The vertical triplet–quintet gap of CrS, by partitioning

CrS has a bond of 2.12 Å, with z pointing from Cr to S. Ĥ is the Coulomb Hamiltonian of 10 electrons (30 more are frozen) in 9 orbitals: 10σ² 4π⁴ 11σ¹ 1δ² 5π¹ of Hartree–Fock (ROHF) in def2-TZVP, and the 2 virtual combinations closest to the MINAO space. The open π shell mixes σ with δ, and labels give the larger part. Its rounded integrals define a finite-basis problem, not the continuum one. Energies are in mEh, with totals counted from E(ROHF) = −1440.823 Eh. The spin-averaged Fock levels are 10σ −335 (79% on S), 4π −300/−296, 11σ −155 (99% on Cr), 1δ −132/−121, 5π −120/176 and 12σ 56 (72% on Cr). Percentages are uncertified weights of orbitals on atoms and, below, of vectors in excitations i → a of the ROHF determinant (only the largest are listed). The active orbitals are then relaxed to minimize the mean energy of the two states below (CASSCF), and keep their names.

Bound G = E(quintet) − E(triplet) between the lowest states of each spin in these orbitals (labels in C₂v), from growing sets of perturbatively selected configurations. Bounds are rounded outwards. Widths are taken from the printed bounds; other table entries, intermediate steps and diagnostics use unrounded values.

As an exception, the bounds on G come from the printed bounds on the two energies. The Ritz bound U is rounded up.

Each set starts from the heaviest configuration in its spin's lowest state, as found by an untimed diagonalization. The kept configurations give a Ritz bound U, with residual r. Replacing Ĥ's block among the others by anything smaller gives a lower bound, as a small Schur complement. Two choices are a flat floor q, and a scaled diagonal U + κ(D − U), with D each configuration's mean energy. The best q and κ are found from that whole block, and proved by Cholesky factorizations. For small r, the scaled bound is usually about U − e₂/κ, where e₂ = Σr²/(D − U) is the second-order correction.

The triplet (1904 ³A₂ states) starts from 4π → 12σ. Left outside is a state that is 33% 4π → 12σ, too low for a useful κ. 
kept | ms | U | ‖r‖ | q | flat bound | e₂ | κ | scaled bound | state that limits κ
9 | 1200 | 129.1 | 192 | 1 | −161.9 | – | – | – | 33% 4π → 12σ
10 | 1200 | 124.5 | 194 | 16 | −154.2 | – | – | – | 37% 4π → 12σ
30 | 2400 | 27.2 | 189 | 55 | −184.2 | 51.0 | 0.09 | −153.2 | 32% 10σ 1δ → 5π 12σ
121 | 2700 | −4.2 | 111 | 56 | −282.6 | 14.0 | 0.18 | −139.7 | 32% 10σ 1δ → 5π 12σ
346 | 2100 | −18.1 | 59.2 | 105 | −284.2 | 2.74 | 0.35 | −53.5 | 45% 10σ 1δ → 5π 12σ
857 | 4100 | −21.43 | 21.1 | 167 | −317.87 | 0.177 | 0.42 | −22.02 | 26% 4π² → 5π 12σ
With 346 kept, the scaled bound is 32 under the uncertified −21.636, and the flat one 260. Plain U − e₂ is no bound: with 121 kept it gives −18.2, above that −21.636.

The quintet (670 ⁵B₂ states) starts from ROHF's occupations. Left outside is a state that is 30% 4π 11σ → 5π 12σ, too low for a useful κ. With a residual norm of 141.08 and q = −9, the flat bound is 8.50 − √(17.50² + 141.08²) ≈ −133.7.
kept | ms | U | ‖r‖ | q | flat bound | e₂ | κ | scaled bound | state that limits κ
1 | 66 | 26.1 | 141 | −9 | −133.7 | – | – | – | 30% 4π 11σ → 5π 12σ
6 | 62 | 12.3 | 147 | −4 | −156.1 | – | – | – | 35% 4π 11σ → 5π 12σ
27 | 130 | −9.0 | 93.5 | 2 | −254.0 | 16.9 | 0.04 | −231.2 | 36% 4π 11σ → 5π 12σ
55 | 130 | −45.5 | 86.5 | 44 | −297.6 | 10.3 | 0.33 | −110.7 | 64% 4π 1δ → 5π 12σ
138 | 130 | −57.1 | 28.6 | 52 | −292.6 | 0.836 | 0.38 | −62.2 | 50% 4π 1δ → 5π 12σ
305 | 280 | −58.016 | 8.16 | 223 | −118.620 | 0.0395 | 0.50 | −58.111 | 16% 4π² → 11σ 12σ
With 138 kept, the scaled bound is 4.1 under the uncertified −58.060, and the flat one 230. Plain U − e₂ is no bound: with 27 kept it gives −25.9, above that −58.060. Ignoring the signs outside the kept 138, as Gershgorin's discs do, would cut κ from 0.38 to −0.32.

Factorizations show that no other symmetry of either spin in this space falls below its bound. Row by row, with the better lower bound, G lies in [−262.8, 188.0], [−280.6, 166.5], [−258.4, 144.2], [−106.5, 94.2], [−44.1, −3.6] and [−36.681, −35.996]. The last is [−0.999, −0.979] eV, with a width of 1.9% of the uncertified |G| = 36.42 mEh. In this space the quintet is lower, as row 5 is the first to show.

Varying Cr–S, with new orbitals and about 45% kept:
Cr–S | triplet | energy | quintet | energy | G
1.90 Å | ³A₂, 34% 5π → 11σ | [−6.3, −5.2] | ⁵B₂, 65% ROHF's occupations | [−34.13, −33.94] | [−28.93, −27.64]
2.12 Å | ³A₂, 38% 4π → 12σ | [−22.02, −21.43] | ⁵B₂, 49% ROHF's occupations | [−58.111, −58.016] | [−36.681, −35.996]
2.30 Å | ³A₂, 58% 4π → 12σ | [−18.19, −17.91] | ⁵B₂, 33% ROHF's occupations | [−54.622, −54.561] | [−36.712, −36.371]
2.50 Å | ³A₂, 71% 4π → 12σ | [−7.612, −7.511] | ⁵B₂, 32% 4π 11σ → 5π 12σ | [−42.866, −42.810] | [−35.355, −35.198]